A lower bound worked in full for PSeP, (4e, 4o)

The model geometry is linear, with these bond lengths in Å: each P–Se 2.03. H is the Coulomb Hamiltonian of 4 electrons in the 4 natural orbitals of a ¹Ag CASSCF/cc-pVDZ solution, with 30 inner orbitals (10 ag, 1 b₁g, 2 b₂g, 2 b₃g, 7 b₁u, 4 b₂u, 4 b₃u) kept full.

Orbitals (D2h labels; main atomic weights):
1 (b₂g), 2 (b₃g): nonbonding π; P 3p 98%
3 (b₂u), 4 (b₃u): π*(P–Se); P 3p 75%, Se 4p 24%

With E_pq = Σ_σ a†_pσ a_qσ, and leaving out the constant energy of the nuclei and inner orbitals, H = Σ h_pq E_pq + ½ Σ (pq|rs)(E_pq E_rs − δ_qr E_ps). The integrals below, rounded to whole millihartrees (mEh), define this finite model, whose lower bounds say nothing about the continuum. Those not related to them by permutation symmetry are zero.
h₁₁ = −1043, h₂₂ = −1043, h₃₃ = −921, h₄₄ = −921
(11|11) = 273, (22|22) = 273, (33|33) = 275, (44|44) = 275, (11|22) = 250, (11|33) = 249, (11|44) = 269, (22|33) = 269, (22|44) = 249, (33|44) = 254
(12|12) = 11, (13|13) = 9, (14|14) = 107, (23|23) = 107, (24|24) = 9, (34|34) = 11
(12|34) = 10, (13|24) = 9, (14|23) = 89

Enclose its lowest singlet energy E by a trial state and a certificate short enough to check.

Energy bounds are rounded outwards (lower ones down, upper ones up), and floors on eigenvalues are rounded down. Gaps come from the printed energies.

The determinant Φ with occupations |2200⟩ has E₀ = 2h₁₁ + 2h₂₂ + (11|11) + (22|22) + 4(11|22) − 2(12|12) = −2648. These orthogonal functions have its spin:
E₃₂E₄₁Φ, with squared norm 4 and coupling to Φ −2(13|24) + 4(14|23) = 338
E₃₂²Φ/2, with coupling to Φ (23|23) = 107, lies −2h₂₂ + 2h₃₃ − (22|22) + (33|33) − 4(11|22) + 4(11|33) + 2(12|12) − 2(13|13) = 246 above it
E₄₁²Φ/2, with coupling to Φ (14|14) = 107
E₃₁²E₄₂²Φ/4, with coupling to Φ 0
On Φ and these, H − E₀ has the lower triangle [0; 338, 1816; 107, 336, 246; 107, 336, 0, 246; 0, 338, 107, 107, 508]. The coefficients 1, −0.09, −0.27, −0.27, 0.15 give E ≤ −2648 − 108.1944/1.2007 ≤ −2738.10. Full CI, which is numerically exact, gives E ≤ −2742.369, so the correlation energy E₀ − E is 94.369 mEh.

On 4 electrons, H is a sum over pairs of K = (h + h′)/3 + v, where h and h′ act on the pair's two electrons and v is their repulsion. A singlet has on average 3 singlet and 3 triplet pairs. Each costs at least K's lowest eigenvalue for its spin (the D condition). The normalized pair 11 has 2×(−1043)/3 + 273 = −422.3, and 12 has (−1043 − 1043)/3 + 250 ± 11. Here are K's blocks, as rounded lower triangles, each with a floor on its eigenvalues that was proved by exact elimination.
Singlet 11, 22, 33, 44: [−422.3; 11.0, −422.3; 9.0, 107.0, −339.0; 107.0, 9.0, 11.0, −339.0] ≥ −498.2
Singlet 12, 34: [−434.3; 98.0, −349.0] ≥ −498.6
Singlet 13, 24: [−396.7; 99.0, −396.7] ≥ −495.7
Singlet 14, 23: [−278.7; 19.0, −278.7] ≥ −297.7
Triplet 12, 34: [−456.3; −80.0, −371.0] ≥ −504.4
Triplet 13, 24: [−414.7; −79.0, −414.7] ≥ −493.7
Triplet 14, 23: [−492.7; 1.0, −492.7] ≥ −493.7
So E ≥ −3×498.6 − 3×504.4 = −3009.0, a gap of 283% of the correlation energy.

Holes give the Q condition. The full shell has the Fock elements F₁₁ = −1043 + 273 + 2×250 − 11 + 2×249 − 9 + 2×269 − 107 = 639, F₂₂ = −1043 + 273 + 2×250 − 11 + 2×269 − 107 + 2×249 − 9 = 639, F₃₃ = −921 + 275 + 2×249 − 9 + 2×269 − 107 + 2×254 − 11 = 771 and F₄₄ = −921 + 275 + 2×269 − 107 + 2×249 − 9 + 2×254 − 11 = 771, and the energy tr(h + F) = −1108. Its 4 holes have −F for h and the same repulsion, and form 3 singlet and 3 triplet pairs.
Singlet 11, 22, 33, 44: [−153.0; 11.0, −153.0; 9.0, 107.0, −239.0; 107.0, 9.0, 11.0, −239.0] ≥ −314.1
Singlet 12, 34: [−165.0; 98.0, −249.0] ≥ −313.7
Singlet 13, 24: [−212.0; 99.0, −212.0] ≥ −311.0
Singlet 14, 23: [−94.0; 19.0, −94.0] ≥ −113.0
Triplet 12, 34: [−187.0; −80.0, −271.0] ≥ −319.4
Triplet 13, 24: [−230.0; −79.0, −230.0] ≥ −309.0
Triplet 14, 23: [−308.0; 1.0, −308.0] ≥ −309.0
So E ≥ −1108 − 3×314.1 − 3×319.4 = −3008.5, a gap of 282%.

Subtracting squares first does better. Let γ_pq = ⟨E_pq⟩ and Γ_pq,rs = Σ_στ ⟨a†_pσ a†_qτ a_sτ a_rσ⟩ = Γ_qp,sr = Γ_rs,pq in a real state, so that ⟨H⟩ = Σ h_pq γ_pq + ½ Σ (pr|qs) Γ_pq,rs. ‖B‖² is ⟨B†B⟩ summed over any spin components, and σ_pq = a†_p σ a_q with Pauli's matrices.
s₁ = ‖E₁₄ + E₂₃ + 0.49E₃₂ + 0.49E₄₁‖² = 0.2401γ₁₁ + 0.2401γ₂₂ + γ₃₃ + γ₄₄ + 1.2401Γ₁₄,₄₁ + 1.2401Γ₂₃,₃₂ + 0.98Γ₁₁,₄₄ + 1.96Γ₁₂,₄₃ + 2.4802Γ₁₃,₄₂ + 0.98Γ₂₂,₃₃
s₂ = ‖E₁₁ − E₂₂ + 0.84E₄₄ − 0.84E₃₃‖² = γ₁₁ + γ₂₂ + 0.7056γ₃₃ + 0.7056γ₄₄ + Γ₁₁,₁₁ − 2Γ₁₂,₁₂ − 1.68Γ₁₃,₁₃ + 1.68Γ₁₄,₁₄ + Γ₂₂,₂₂ + 1.68Γ₂₃,₂₃ − 1.68Γ₂₄,₂₄ + 0.7056Γ₃₃,₃₃ − 1.4112Γ₃₄,₃₄ + 0.7056Γ₄₄,₄₄
s₃ = ‖E₁₂ + E₂₁ + 0.75E₃₄ + 0.75E₄₃‖² = γ₁₁ + γ₂₂ + 0.5625γ₃₃ + 0.5625γ₄₄ + 2Γ₁₂,₂₁ + 1.125Γ₃₄,₄₃ + 2Γ₁₁,₂₂ + 3Γ₁₃,₂₄ + 3Γ₁₄,₂₃ + 1.125Γ₃₃,₄₄
s₄ = ‖E₁₃ + E₂₄ + 0.09E₃₁ + 0.09E₄₂‖² = 0.0081γ₁₁ + 0.0081γ₂₂ + γ₃₃ + γ₄₄ + 1.0081Γ₁₃,₃₁ + 1.0081Γ₂₄,₄₂ + 0.18Γ₁₁,₃₃ + 0.36Γ₁₂,₃₄ + 2.0162Γ₁₄,₃₂ + 0.18Γ₂₂,₄₄
s₅ = ‖σ₁₄ + σ₂₃ − 0.38σ₃₂ − 0.38σ₄₁‖² = 0.4332γ₁₁ + 0.4332γ₂₂ + 3γ₃₃ + 3γ₄₄ − 2.2888Γ₁₄,₁₄ − 1.1444Γ₁₄,₄₁ − 2.2888Γ₂₃,₂₃ − 1.1444Γ₂₃,₃₂ + 2.28Γ₁₁,₄₄ + 3.04Γ₁₂,₃₄ + 1.52Γ₁₂,₄₃ − 4.5776Γ₁₃,₂₄ − 2.2888Γ₁₃,₄₂ + 2.28Γ₂₂,₃₃
s₆ = ‖E₁₄ − E₂₃ + 0.07E₄₁ − 0.07E₃₂‖² = 0.0049γ₁₁ + 0.0049γ₂₂ + γ₃₃ + γ₄₄ + 1.0049Γ₁₄,₄₁ + 1.0049Γ₂₃,₃₂ + 0.14Γ₁₁,₄₄ − 0.28Γ₁₂,₄₃ − 2.0098Γ₁₃,₄₂ + 0.14Γ₂₂,₃₃
s₇ = ‖E₄₃ − E₃₄ + 0.75E₁₂ − 0.75E₂₁‖² = 0.5625γ₁₁ + 0.5625γ₂₂ + γ₃₃ + γ₄₄ + 1.125Γ₁₂,₂₁ + 2Γ₃₄,₄₃ − 1.125Γ₁₁,₂₂ + 3Γ₁₃,₂₄ − 3Γ₁₄,₂₃ − 2Γ₃₃,₄₄
s₈ = ‖σ₂₃ − σ₁₄ + 0.26σ₄₁ − 0.26σ₃₂‖² = 0.2028γ₁₁ + 0.2028γ₂₂ + 3γ₃₃ + 3γ₄₄ − 2.1352Γ₁₄,₁₄ − 1.0676Γ₁₄,₄₁ − 2.1352Γ₂₃,₂₃ − 1.0676Γ₂₃,₃₂ + 1.56Γ₁₁,₄₄ − 2.08Γ₁₂,₃₄ − 1.04Γ₁₂,₄₃ + 4.2704Γ₁₃,₂₄ + 2.1352Γ₁₃,₄₂ + 1.56Γ₂₂,₃₃
s₉ = ‖E₁₃ − E₂₄ + 0.13E₃₁ − 0.13E₄₂‖² = 0.0169γ₁₁ + 0.0169γ₂₂ + γ₃₃ + γ₄₄ + 1.0169Γ₁₃,₃₁ + 1.0169Γ₂₄,₄₂ + 0.26Γ₁₁,₃₃ − 0.52Γ₁₂,₃₄ − 2.0338Γ₁₄,₃₂ + 0.26Γ₂₂,₄₄

In ⟨H⟩ − 88.8s₁ − 7s₂ − 6s₃ − 16s₄ − 3.8s₅ − 18.1s₆ − 4s₇ − 1.6s₈ − s₉, these coefficients change:
γ₁₁: −1043 − 0.2401×88.8 − 7 − 6 − 0.0081×16 − 0.4332×3.8 − 0.0049×18.1 − 0.5625×4 − 0.2028×1.6 − 0.0169×1 ≈ −1081.78
γ₂₂: −1043 − 0.2401×88.8 − 7 − 6 − 0.0081×16 − 0.4332×3.8 − 0.0049×18.1 − 0.5625×4 − 0.2028×1.6 − 0.0169×1 ≈ −1081.78
γ₃₃: −921 − 88.8 − 0.7056×7 − 0.5625×6 − 16 − 3×3.8 − 18.1 − 4 − 3×1.6 − 1 ≈ −1073.41
γ₄₄: −921 − 88.8 − 0.7056×7 − 0.5625×6 − 16 − 3×3.8 − 18.1 − 4 − 3×1.6 − 1 ≈ −1073.41
Γ₁₁,₁₁: 136.5 − 7 = 129.5
Γ₁₂,₁₂: 250 + 2×7 = 264
Γ₁₂,₂₁: 11 − 2×6 − 1.125×4 = −5.5
Γ₁₃,₁₃: 249 + 1.68×7 = 260.76
Γ₁₃,₃₁: 9 − 1.0081×16 − 1.0169×1 ≈ −8.15
Γ₁₄,₁₄: 269 − 1.68×7 + 2.2888×3.8 + 2.1352×1.6 ≈ 269.35
Γ₁₄,₄₁: 107 − 1.2401×88.8 + 1.1444×3.8 − 1.0049×18.1 + 1.0676×1.6 ≈ −15.25
Γ₂₂,₂₂: 136.5 − 7 = 129.5
Γ₂₃,₂₃: 269 − 1.68×7 + 2.2888×3.8 + 2.1352×1.6 ≈ 269.35
Γ₂₃,₃₂: 107 − 1.2401×88.8 + 1.1444×3.8 − 1.0049×18.1 + 1.0676×1.6 ≈ −15.25
Γ₂₄,₂₄: 249 + 1.68×7 = 260.76
Γ₂₄,₄₂: 9 − 1.0081×16 − 1.0169×1 ≈ −8.15
Γ₃₃,₃₃: 137.5 − 0.7056×7 ≈ 132.56
Γ₃₄,₃₄: 254 + 1.4112×7 ≈ 263.88
Γ₃₄,₄₃: 11 − 1.125×6 − 2×4 = −3.75
Γ₄₄,₄₄: 137.5 − 0.7056×7 ≈ 132.56
Γ₁₁,₂₂: 11 − 2×6 + 1.125×4 = 3.5
Γ₁₁,₃₃: 9 − 0.18×16 − 0.26×1 = 5.86
Γ₁₁,₄₄: 107 − 0.98×88.8 − 2.28×3.8 − 0.14×18.1 − 1.56×1.6 ≈ 6.28
Γ₁₂,₃₄: 18 − 0.36×16 − 3.04×3.8 + 2.08×1.6 + 0.52×1 ≈ 4.54
Γ₁₂,₄₃: 178 − 1.96×88.8 − 1.52×3.8 + 0.28×18.1 + 1.04×1.6 ≈ 4.91
Γ₁₃,₂₄: 20 − 3×6 + 4.5776×3.8 − 3×4 − 4.2704×1.6 ≈ 0.56
Γ₁₃,₄₂: 178 − 2.4802×88.8 + 2.2888×3.8 + 2.0098×18.1 − 2.1352×1.6 ≈ −0.58
Γ₁₄,₂₃: 20 − 3×6 + 3×4 = 14
Γ₁₄,₃₂: 18 − 2.0162×16 + 2.0338×1 ≈ −12.23
Γ₂₂,₃₃: 107 − 0.98×88.8 − 2.28×3.8 − 0.14×18.1 − 1.56×1.6 ≈ 6.28
Γ₂₂,₄₄: 9 − 0.18×16 − 0.26×1 = 5.86
Γ₃₃,₄₄: 11 − 1.125×6 + 2×4 = 12.25
Sharing each, unrounded, among its equal moments gives new integrals, and a new K.
Singlet 11, 22, 33, 44: [−462.18; 3.50, −462.18; 5.86, 6.28, −450.49; 6.28, 5.86, 12.25, −450.49] ≥ −465.75
Singlet 12, 34: [−462.68; 4.72, −455.48] ≥ −465.03
Singlet 13, 24: [−465.78; −0.01, −465.78] ≥ −465.80
Singlet 14, 23: [−464.30; 0.89, −464.30] ≥ −465.19
Triplet 12, 34: [−451.68; −0.19, −447.98] ≥ −451.70
Triplet 13, 24: [−449.49; 0.57, −449.49] ≥ −450.07
Triplet 14, 23: [−433.79; 13.11, −433.79] ≥ −446.91
So E ≥ −3×465.80 − 3×451.70 = −2752.50, a gap of 11%, and with the short trial state −2752.50 ≤ E ≤ −2738.10.

What each square buys, with the weights optimized afresh each time:
square | E ≥ with those up to it | E ≥ with all but it
s₁ | −2770.4 | −3003
s₂ | −2768.9 | −2765.8
s₃ | −2760.6 | −2764.7
s₄ | −2758.2 | −2753.5
s₅ | −2755.2 | −2756.9
s₆ | −2753.9 | −2753.8
s₇ | −2749.5 | −2752.9
s₈ | −2748.9 | −2749.3
s₉ | −2748.6 | −2748.9

A semidefinite program over all squares of aa, a†a† and a†a (DQG) certifies −2747.62 (a gap of 5.6%, in 0.07 s). Adding T1 and T2′, the sums of two squares of cubic operators whose three-electron terms cancel, gives −2743.947 (a gap of 1.7%, in 0.2 s).